Kerr modes with hopping on an open chain of four sites

The a are boson annihilation operators, with no limit on the numbers n = a†a. Enclose the lowest eigenvalue E₀ of
  (a) H = −8a₁†a₁ + a₂†a₂ + 2a₃†a₃ − 8a₄†a₄ + a₁†²a₁² + 3a₂†²a₂² + 3a₃†²a₃² + 3a₄†²a₄² − (8a₁ + 4a₂ + 4a₃ + 6a₄ + 6a₂†a₁ + 6a₃†a₂ + 2a₄†a₃ + h.c.)
  (b) H = −2a₃†a₃ − 8a₄†a₄ + 2a₁†²a₁² + a₂†²a₂² + a₃†²a₃² + 3a₄†²a₄² − (3a₁ + 2a₂ + 3a₃ + 4a₄ + 4a₂†a₁ + 4a₃†a₂ + 4a₄†a₃ + h.c.)
  (c) H = −8a₁†a₁ + 6a₂†a₂ + 6a₃†a₃ − 8a₄†a₄ + a₁†²a₁² + 2a₂†²a₂² + 2a₃†²a₃² + a₄†²a₄² − (2a₁ + 2a₂ + 2a₃ + 2a₄ + 6a₂†a₁ + 2a₃†a₂ + 6a₄†a₃ + h.c.)
  (d) H = 4a₁†a₁ − 4a₂†a₂ − 4a₃†a₃ + 4a₄†a₄ + 2a₁†²a₁² + 3a₂†²a₂² + 3a₃†²a₃² + 2a₄†²a₄² − (6a₁ + 6a₂ + 6a₃ + 6a₄ + 4a₂†a₁ + 4a₃†a₂ + 4a₄†a₃ + h.c.)

Bounds are rounded outwards (lower ones down, upper ones up). Percentages come from the rounded numbers as printed.

(a) With |A|² = A†A, put each term that changes the n's into a square:
  |2a₁ − 3a₂|² = 4a₁†a₁ + 9a₂†a₂ − (6a₂†a₁ + h.c.)
  (1/2)|3a₂ − 4a₃|² = (9/2)a₂†a₂ + 8a₃†a₃ − (6a₃†a₂ + h.c.)
  2|a₃ − a₄|² = 2a₃†a₃ + 2a₄†a₄ − (2a₄†a₃ + h.c.)
  (8/3)|−3 + a₁|² = 24 + (8/3)a₁†a₁ − (8a₁ + h.c.)
  2|−2 + a₂|² = 8 + 2a₂†a₂ − (4a₂ + h.c.)
  (2/3)|−3 + 2a₃|² = 6 + (8/3)a₃†a₃ − (4a₃ + h.c.)
  3|−2 + a₄|² = 12 + 3a₄†a₄ − (6a₄ + h.c.)
Since a†²a² = n(n − 1), what is left is −50 and a function of each whole number n:
  n₁(n₁ − 1) − (44/3)n₁ ≥ −184/3, at n₁ = 8
  3n₂(n₂ − 1) − (29/2)n₂ ≥ −51/2, at n₂ = 3
  3n₃(n₃ − 1) − (32/3)n₃ ≥ −46/3, at n₃ = 2
  3n₄(n₄ − 1) − 13n₄ ≥ −21, at n₄ = 3
The squares are nonnegative, so adding all this gives E₀ ≥ −1039/6 ≥ −173.1667.

For an upper bound, take coherent states with α = (2.8, 1.6, 1.4, 1.6), which replace each a and a† by its α. Then ⟨H⟩ = −8·7.84 + 2.56 + 2·1.96 − 8·2.56 + 61.4656 + 3·6.5536 + 3·3.8416 + 3·6.5536 − 16·2.8 − 8·1.6 − 8·1.4 − 12·1.6 − 12·4.48 − 12·2.24 − 4·2.24 = −142.008.

Hence −173.1667 ≤ E₀ ≤ −142.008, a gap of 22% of the trial energy's depth below the vacuum (at 0).

(b) Take
  (2/3)|3a₁ − 2a₂|² = 6a₁†a₁ + (8/3)a₂†a₂ − (4a₂†a₁ + h.c.)
  4|a₂ − a₃|² = 4a₂†a₂ + 4a₃†a₃ − (4a₃†a₂ + h.c.)
  (1/3)|3a₃ − 4a₄|² = 3a₃†a₃ + (16/3)a₄†a₄ − (4a₄†a₃ + h.c.)
  (1/2)|−3 + 2a₁|² = 9/2 + 2a₁†a₁ − (3a₁ + h.c.)
  |−2 + a₂|² = 4 + a₂†a₂ − (2a₂ + h.c.)
  (3/10)|−5 + 2a₃|² = 15/2 + (6/5)a₃†a₃ − (3a₃ + h.c.)
  2|−2 + a₄|² = 8 + 2a₄†a₄ − (4a₄ + h.c.)
What is left is −24 and
  2n₁(n₁ − 1) − 8n₁ ≥ −12, at n₁ = 2
  n₂(n₂ − 1) − (23/3)n₂ ≥ −56/3, at n₂ = 4
  n₃(n₃ − 1) − (51/5)n₃ ≥ −156/5, at n₃ = 6
  3n₄(n₄ − 1) − (46/3)n₄ ≥ −28, at n₄ = 3
So E₀ ≥ −1708/15 ≥ −113.8667.

For an upper bound, take coherent states with α = (1.4, 2, 2.2, 1.6). Then ⟨H⟩ = −2·4.84 − 8·2.56 + 2·3.8416 + 16 + 23.4256 + 3·6.5536 − 6·1.4 − 4·2 − 6·2.2 − 8·1.6 − 8·2.8 − 8·4.4 − 8·3.52 = −91.5504.

Hence −113.8667 ≤ E₀ ≤ −91.5504, a gap of 24% of the trial energy's depth below the vacuum (at 0).

(c) Take
  (2/5)|3a₁ − 5a₂|² = (18/5)a₁†a₁ + 10a₂†a₂ − (6a₂†a₁ + h.c.)
  2|a₂ − a₃|² = 2a₂†a₂ + 2a₃†a₃ − (2a₃†a₂ + h.c.)
  |3a₃ − 2a₄|² = 9a₃†a₃ + 4a₄†a₄ − (6a₄†a₃ + h.c.)
  (2/3)|−3 + a₁|² = 6 + (2/3)a₁†a₁ − (2a₁ + h.c.)
  (1/3)|−3 + 2a₂|² = 3 + (4/3)a₂†a₂ − (2a₂ + h.c.)
  (1/3)|−3 + 2a₃|² = 3 + (4/3)a₃†a₃ − (2a₃ + h.c.)
  (2/3)|−3 + a₄|² = 6 + (2/3)a₄†a₄ − (2a₄ + h.c.)
What is left is −18 and
  n₁(n₁ − 1) − (184/15)n₁ ≥ −658/15, at n₁ = 7
  2n₂(n₂ − 1) − (22/3)n₂ ≥ −32/3, at n₂ = 2
  2n₃(n₃ − 1) − (19/3)n₃ ≥ −26/3, at n₃ = 2
  n₄(n₄ − 1) − (38/3)n₄ ≥ −140/3, at n₄ = 7
So E₀ ≥ −1918/15 ≥ −127.8667.

For an upper bound, take coherent states with α = (2.5, 1.5, 1.5, 2.5). Then ⟨H⟩ = −8·6.25 + 6·2.25 + 6·2.25 − 8·6.25 + 39.0625 + 2·5.0625 + 2·5.0625 + 39.0625 − 4·2.5 − 4·1.5 − 4·1.5 − 4·2.5 − 12·3.75 − 4·2.25 − 12·3.75 = −105.625.

Hence −127.8667 ≤ E₀ ≤ −105.625, a gap of 21% of the trial energy's depth below the vacuum (at 0).

(d) Take
  (1/3)|4a₁ − 3a₂|² = (16/3)a₁†a₁ + 3a₂†a₂ − (4a₂†a₁ + h.c.)
  4|a₂ − a₃|² = 4a₂†a₂ + 4a₃†a₃ − (4a₃†a₂ + h.c.)
  (1/3)|3a₃ − 4a₄|² = 3a₃†a₃ + (16/3)a₄†a₄ − (4a₄†a₃ + h.c.)
  |−3 + 2a₁|² = 9 + 4a₁†a₁ − (6a₁ + h.c.)
  3|−2 + a₂|² = 12 + 3a₂†a₂ − (6a₂ + h.c.)
  3|−2 + a₃|² = 12 + 3a₃†a₃ − (6a₃ + h.c.)
  |−3 + 2a₄|² = 9 + 4a₄†a₄ − (6a₄ + h.c.)
What is left is −42 and
  2n₁(n₁ − 1) − (16/3)n₁ ≥ −20/3, at n₁ = 2
  3n₂(n₂ − 1) − 14n₂ ≥ −24, at n₂ = 3
  3n₃(n₃ − 1) − 14n₃ ≥ −24, at n₃ = 3
  2n₄(n₄ − 1) − (16/3)n₄ ≥ −20/3, at n₄ = 2
So E₀ ≥ −310/3 ≥ −103.3334.

For an upper bound, take coherent states with α = (1.2, 1.6, 1.6, 1.2). Then ⟨H⟩ = 4·1.44 − 4·2.56 − 4·2.56 + 4·1.44 + 2·2.0736 + 3·6.5536 + 3·6.5536 + 2·2.0736 − 12·1.2 − 12·1.6 − 12·1.6 − 12·1.2 − 8·1.92 − 8·2.56 − 8·1.92 = −79.744.

Hence −103.3334 ≤ E₀ ≤ −79.744, a gap of 30% of the trial energy's depth below the vacuum (at 0).